Ising model on the hexagonal lattice of chains, with J₁, J₂, J₃, J₅ and h

The infinite hexagonal lattice of chains consists of the integer points (x, y, z), with metric R² = 3x² + 3xy + 3y² + 2z². Each site has a spin σ = ±1, and H = Σ J σᵢσⱼ − Σ h σᵢ, counting each pair once, with couplings labelled by symmetry class.

class | R² | example | pairs per site
1 | 2 | (0,0,0) to (0,0,1) | 1
2 | 3 | (0,0,0) to (1,0,0) | 3
3 | 5 | (0,0,0) to (1,0,1) | 6
5 | 9 | (0,0,0) to (1,1,0) | 3

Bound the ground-state energy per site, E₀, for (J₁, J₂, J₃, J₅, h) = (3, 1, 1, 1, 1), (20, −4, −3, 11, 65), (5, 3, 4, −1, 44), (4, 2, −1, −1, 1), (10, 2, 4, 3, 48) and (3, 1, 1, 1, 25).

With spatial averages M = ⟨σ⟩ and C = ⟨σᵢσⱼ⟩, the energy per site is E = J₁C₁ + 3J₂C₂ + 6J₃C₃ + 3J₅C₅ − hM. An inequality that holds in every state of a small cluster can be averaged over all the cluster's symmetry images. That makes it a linear constraint on these moments in any configuration, periodic or not. Below, a, b, c, … are the values on a cluster's sites, in order, and brackets give the classes of their pairs. Each step adds a constraint that the last optimum violates, and minimizes E again. The steps were picked from a wider search, with the final certificate known.

For (3, 1, 1, 1, 1), E = −M + 3C₁ + 3C₂ + 6C₃ + 3C₅. Term by term, E ≥ −16 at the moments (M, C₁, C₂, C₃, C₅) = (1, −1, −1, −1, −1).
On the pair a (0,0,0), b (1,0,1) [in class 3], L₁ = ⟨(1−a)(1−b)⟩ = 1 − 2M + C₃ ≥ 0. It was −2 at the last optimum; now linear programming gives E ≥ −15 at (0, −1, −1, −1, −1).
On the right triangle a (0,0,0), b (1,0,0), c (0,0,1) [ac in class 1; ab in 2; bc in 3], ⟨(a+b+c)²⟩ = 3 + 2C₁ + 2C₂ + 2C₃ ≥ 1, as the sum is odd, so L₂ = 1 + C₁ + C₂ + C₃ ≥ 0. It was −2; now E ≥ −9 at (0, −1, 1, −1, −1).
On (0,0,0), (1,1,0), (1,0,1) [ac, bc in 3; ab in 5], (a+b+c)² ≥ 1 gives L₃ = 1 + 2C₃ + C₅ ≥ 0. It was −2; now E ≥ −13/2 at (1/2, −1, 0, 0, −1).
On (0,0,0), (0,0,1) [in class 1], L₄ = ⟨(1−a)(1−b)⟩ = 1 − 2M + C₁ ≥ 0. It was −1, but (1/2, 0, −1, 0, −1) still reaches −13/2.
On (2,0,0), (0,1,0), (1,2,0) [all pairs in class 5], (a+b+c)² ≥ 1 gives L₅ = 1 + 3C₅ ≥ 0. It was −2; now E ≥ −16/3 at (1/3, −1/3, −1/3, −1/3, −1/3).
On the rectangle a (0,0,0), b (1,0,0), c (0,0,1), d (1,0,1) [ac, bd in 1; ab, cd in 2; ad, bc in 3], ⟨(a+b+c+d−1)²⟩ = 5 − 8M + 4C₁ + 4C₂ + 4C₃ ≥ 1, so L₆ = 1 − 2M + C₁ + C₂ + C₃ ≥ 0. It was −2/3; now E ≥ −5 at (0, −1, 1/3, −1/3, −1/3).
The certificate is E + 5 = (5/2)L₂ + (3/2)L₃ + (1/2)L₅ + (1/2)L₆, in which no term is negative. From above, a search of periodic cells suggests σ = −1 only where y + 2z ≡ 0, 1 mod 4 (4-site cell). Per cell 4 of 4, 4 of 12, 16 of 24 and 8 of 12 pairs are antiparallel, which matches the optimum, so E₀ = −5.
Relative to the ordering energy (a uniformly random configuration’s energy minus this one’s), 5, the gap went 220%, 200%, 80%, 30%, 30%, 6.7%, 0, and dropping one constraint reopens it to 67% (L₂), 40% (L₃), 20% (L₅) or 6.7% (L₆). For general couplings the multipliers are (6J₂ − h)/2 on L₂, (6J₃ − 3J₂)/2 on L₃, (J₂ − 2J₃ + 2J₅)/2 on L₅, h/2 on L₆ and J₁ − 3J₂ on (1 + C₁). Varying J₃ alone, the proof holds for 1/2 ≤ J₃ ≤ 3/2. Below 1/2 the structure is beaten by σ = −1 only where y + z ≡ 0 mod 2 (2-site cell), with moments (0, −1, −1/3, 1/3, −1/3). Above 3/2 it is beaten by σ = −1 only where z ≡ 0 mod 2 (2-site cell), with moments (0, −1, 1, −1, 1).

For (20, −4, −3, 11, 65), E = −65M + 20C₁ − 12C₂ − 18C₃ + 33C₅. With L₁ to L₆, E ≥ −86 at (1, 1, 1, 1, −1/3).
On (0,0,0), (1,1,0) [in class 5], L₇ = ⟨(1−a)(1−b)⟩ = 1 − 2M + C₅ ≥ 0. It was −4/3; now E ≥ −208/3 at (1/3, −1/3, 1, 1, −1/3).
On (0,0,0), (1,0,0), (1,1,0) [ab, bc in 2; ac in 5], (a−b+c)² ≥ 1 gives L₈ = 1 − 2C₂ + C₅ ≥ 0. It was −4/3; now E ≥ −184/3 at (1/3, −1/3, 1/3, 1, −1/3).
On the sites of L₃, (a+b−c)² ≥ 1 gives L₉ = 1 − 2C₃ + C₅ ≥ 0. It was −4/3; now E ≥ −148/3 at (1/3, −1/3, 1/3, 1/3, −1/3).
On the tetrahedron a (1,−1,0), b (−1,0,0), c (0,1,0), d (0,0,1) [ad, bd, cd in 3; ab, ac, bc in 5], ⟨(a+b+c−d−1)²⟩ = 5 − 4M − 6C₃ + 6C₅ ≥ 1, so L₁₀ = 2 − 2M − 3C₃ + 3C₅ ≥ 0. It was −2/3; now E ≥ −136/3 at (1/3, −1/3, 1/3, 1/9, −1/3).
On the centred triangle a (1,−1,0), b (−1,0,0), c (0,0,0), d (0,1,0) [ac, bc, cd in 2; ab, ad, bd in 5], ⟨(a+b−c+d−1)²⟩ = 5 − 4M − 6C₂ + 6C₅ ≥ 1, so L₁₁ = 2 − 2M − 3C₂ + 3C₅ ≥ 0. It was −2/3; now E ≥ −128/3 at (1/3, −1/3, 1/9, 1/9, −1/3).
The certificate is E + 128/3 = 20L₄ + (1/6)L₅ + (5/2)L₇ + 6L₁₀ + 4L₁₁. Take σ = −1 only where y − z ≡ 0 mod 3 (3-site cell). Per cell 2 of 3, 4 of 9, 8 of 18 and 6 of 9 pairs are antiparallel, which matches the optimum, so E₀ = −128/3.
Relative to the ordering energy, 128/3, the gap went 102%, 63%, 44%, 16%, 6.3%, 0, and dropping one constraint reopens it to 92% (L₄), 0.20% (L₅), 2.0% (L₇), 9.4% (L₁₀) or 6.3% (L₁₁). For general couplings the multipliers are J₁ on L₄, (2J₁ + 4J₂ + 8J₃ + 6J₅ − h)/6 on L₅, (2J₂ + 4J₃ + h − 2J₁)/2 on L₇, −2J₃ on L₁₀ and −J₂ on L₁₁. Varying h alone, the proof holds for 60 ≤ h ≤ 66. Above 66 the structure is beaten by σ = +1 everywhere, with moments (1, 1, 1, 1, 1).

For (5, 3, 4, −1, 44), E = −44M + 5C₁ + 9C₂ + 24C₃ − 3C₅. With L₁ to L₁₁, E ≥ −31 at (0, 1, −1, −1, 1).
On (0,0,0), (1,0,0), (0,1,0) [all pairs in class 2], (a+b+c)² ≥ 1 gives L₁₂ = 1 + 3C₂ ≥ 0. It was −2; now E ≥ −85/3 at (0, 1/3, −1/3, −1, 1).
On the tetrahedron a (0,0,0), b (0,1,0), c (0,0,1), d (1,0,1) [ac in 1; ab, cd in 2; ad, bc, bd in 3], ⟨(a+b+c+d−1)²⟩ = 5 − 8M + 2C₁ + 4C₂ + 6C₃ ≥ 1, so L₁₃ = 2 − 4M + C₁ + 2C₂ + 3C₃ ≥ 0. It was −4/3; now E ≥ −77/3 at (2/3, 1/3, −1/3, 1/3, 1).
On (0,0,0), (1,0,0) [in class 2], L₁₄ = ⟨(1−a)(1−b)⟩ = 1 − 2M + C₂ ≥ 0. It was −2/3; now E ≥ −25 at (1/2, 0, 0, 0, 1).
On a (0,0,0), b (1,0,0), c (0,1,0), d (0,0,1), e (1,0,1) [ad, be in 1; ab, ac, bc, de in 2; ae, bd, cd, ce in 3], ⟨(a+b+c+d+e−2)²⟩ = 9 − 20M + 4C₁ + 8C₂ + 8C₃ ≥ 1, so L₁₅ = 2 − 5M + C₁ + 2C₂ + 2C₃ ≥ 0. It was −1/2; now E ≥ −73/3 at (1/3, −1/3, 1/3, −1/3, 1).
The certificate is E + 73/3 = (37/3)L₁ + L₆ + (8/3)L₁₃ + (4/3)L₁₅ + 3(1 − C₅). Take σ = −1 only where 2x − 2y + 3z ≡ 0, 2 mod 6 (6-site cell). Per cell 4 of 6, 6 of 18, 24 of 36 and 0 of 18 pairs are antiparallel, which matches the optimum, so E₀ = −73/3.
Relative to the ordering energy, 73/3, the gap went 27%, 16%, 5.5%, 2.7%, 0, and dropping one constraint reopens it to 54% (L₁), 11% (L₁₃) or 2.7% (L₁₅). Dropping just L₆ costs nothing. The simpler choice of σ = −1 only where x − y ≡ 0 mod 3 (3-site cell) has moments (1/3, 1, −1/3, −1/3, 1), so the certificate's nonzero term is L₆ = 2/3, and it lies 2/3 above the lower bound.

For (4, 2, −1, −1, 1), E = −M + 4C₁ + 6C₂ − 6C₃ − 3C₅. With L₁ to L₁₅, E ≥ −15 at (0, −1, −1/3, 1, 1).
On (0,0,0), (0,1,0), (1,0,1) [ab in 2; ac, bc in 3], (a+b−c)² ≥ 1 gives L₁₆ = 1 + C₂ − 2C₃ ≥ 0. It was −4/3; now E ≥ −11 at (0, −1, −1/3, 1/3, 1).
The certificate is E + 11 = (1/2)L₄ + L₁₂ + 3L₁₆ + (7/2)(1 + C₁) + 3(1 − C₅). Take σ = −1 only where 2x − 2y + 3z ≡ 0, 1, 2 mod 6 (6-site cell). Per cell 6 of 6, 12 of 18, 12 of 36 and 0 of 18 pairs are antiparallel, which matches the optimum, so E₀ = −11.
Relative to the ordering energy, 11, the gap went 36%, 0, and dropping one constraint reopens it to 36% (L₁₆). Dropping just L₄ or L₁₂ costs nothing. As M = −(1/2)L₄ + (1/2)(1 + C₁), any configuration within ε of E₀ has −ε ≤ M ≤ (1/7)ε.

For (10, 2, 4, 3, 48), E = −48M + 10C₁ + 6C₂ + 24C₃ + 9C₅. With L₁ to L₁₆, E ≥ −79/3 at (1/3, −1/3, 1/3, −1/3, −1/9).
On the tetrahedron a (0,0,0), b (1,1,0), c (1,0,1), d (0,1,1) [cd in 2; ac, ad, bc, bd in 3; ab in 5], ⟨(a+b+c+d−1)²⟩ = 5 − 8M + 2C₂ + 8C₃ + 2C₅ ≥ 1, so L₁₇ = 2 − 4M + C₂ + 4C₃ + C₅ ≥ 0. It was −4/9; now E ≥ −73/3 at (1/3, −1/3, 1/9, −1/9, −1/3).
On the sites of L₁₀, ⟨(a+b+c+d−1)²⟩ = 5 − 8M + 6C₃ + 6C₅ ≥ 1, so L₁₈ = 2 − 4M + 3C₃ + 3C₅ ≥ 0. It was −2/3; now E ≥ −399/17 at (7/17, −3/17, 5/17, −3/17, 1/17).
On a (1,−1,0), b (−1,0,0), c (0,0,0), d (0,1,0), e (0,−1,1), f (0,0,1), g (1,0,1), k (−1,1,1), add these lines, whose means follow the arrows:
  −2(a + b + d) − 3(e + g + k) − 4f − 5c → −24M
  2cf → 2C₁
  ac + bc + cd + ef + fg + fk → 6C₂
  2(ce + cg + ck) + ae + af + ag + be + bf + bk + df + dg + dk → 15C₃
  eg + ek + gk → 3C₅
Over 2⁸ states the least sum is −10, so L₁₉ = 10 − 24M + 2C₁ + 6C₂ + 15C₃ + 3C₅ ≥ 0. It was −16/17; now E ≥ −23 at (1/3, −1/3, 5/9, −1/3, 1/9).
The certificate is E + 23 = 9L₄ + 3L₁₇ + (3/2)L₁₈ + (1/2)L₁₉. Take σ = −1 only where y + 3z ≡ 0, 1 mod 6 (6-site cell). Per cell 4 of 6, 4 of 18, 24 of 36 and 8 of 18 pairs are antiparallel, which matches the optimum, so E₀ = −23.
Relative to the ordering energy, 23, the gap went 14%, 5.8%, 2.0%, 0, and dropping one constraint reopens it to 8.2% (L₄), 2.9% (L₁₇), 3.3% (L₁₈) or 2.0% (L₁₉). The simpler choice of σ = −1 only where y + 2z ≡ 0 mod 4 (4-site cell) has moments (1/2, 0, 1/3, 0, 0), so the certificate's nonzero term is L₁₇ = 1/3, and it lies 3·(1/3) = 1 above the lower bound.

For (3, 1, 1, 1, 25), E = −25M + 3C₁ + 3C₂ + 6C₃ + 3C₅. With L₁ to L₁₉, E ≥ −12 at (3/5, 1/5, 1/5, 1/5, 1/5).
On a (1,−1,0), b (0,0,0), c (1,0,0), d (2,0,0), e (0,1,0), f (1,1,0), g (0,0,1), k (1,0,1), l (0,1,1), m (1,1,1), add:
  −(a + d) − 4l − 5(b + c + e + f + g + m) − 6k → −42M
  bg + ck + el + fm → 4C₁
  bc + be + ce + cf + ef + gk + gl + km + lm → 9C₂
  ak + bk + bl + cg + cl + cm + dk + eg + ek + em + fk + fl → 12C₃
  ad + bf + gm → 3C₅
  bm + fg − (al + dl) → 0, in a further class 6′, with R² = 11
Over 2¹⁰ states the least sum is −18, so L₂₀ = 18 − 42M + 4C₁ + 9C₂ + 12C₃ + 3C₅ ≥ 0. It was −8/5; now E ≥ −23/2 at (1/2, 0, 1/3, 0, 0).
The certificate is E + 23/2 = (15/8)L₁ + (5/3)L₄ + (15/8)L₇ + (1/24)L₁₈ + (1/3)L₂₀. Take σ = −1 only where y + 2z ≡ 0 mod 4 (4-site cell). Per cell 2 of 4, 4 of 12, 12 of 24 and 6 of 12 pairs are antiparallel, which matches the optimum, so E₀ = −23/2.
Relative to the ordering energy, 23/2, the gap went 4.3%, 0, and dropping one constraint reopens it to 4.3% (L₁), 18% (L₄), 2.2% (L₇) or 4.3% (L₂₀). Dropping just L₁₈ costs nothing. As M = 1/2 − (3/8)L₁ − (3/8)L₇ + (1/8)L₁₈, any configuration within ε of E₀ has 1/2 − (1/5)ε ≤ M ≤ 1/2 + 3ε.

The searches whose results were kept took 2 s.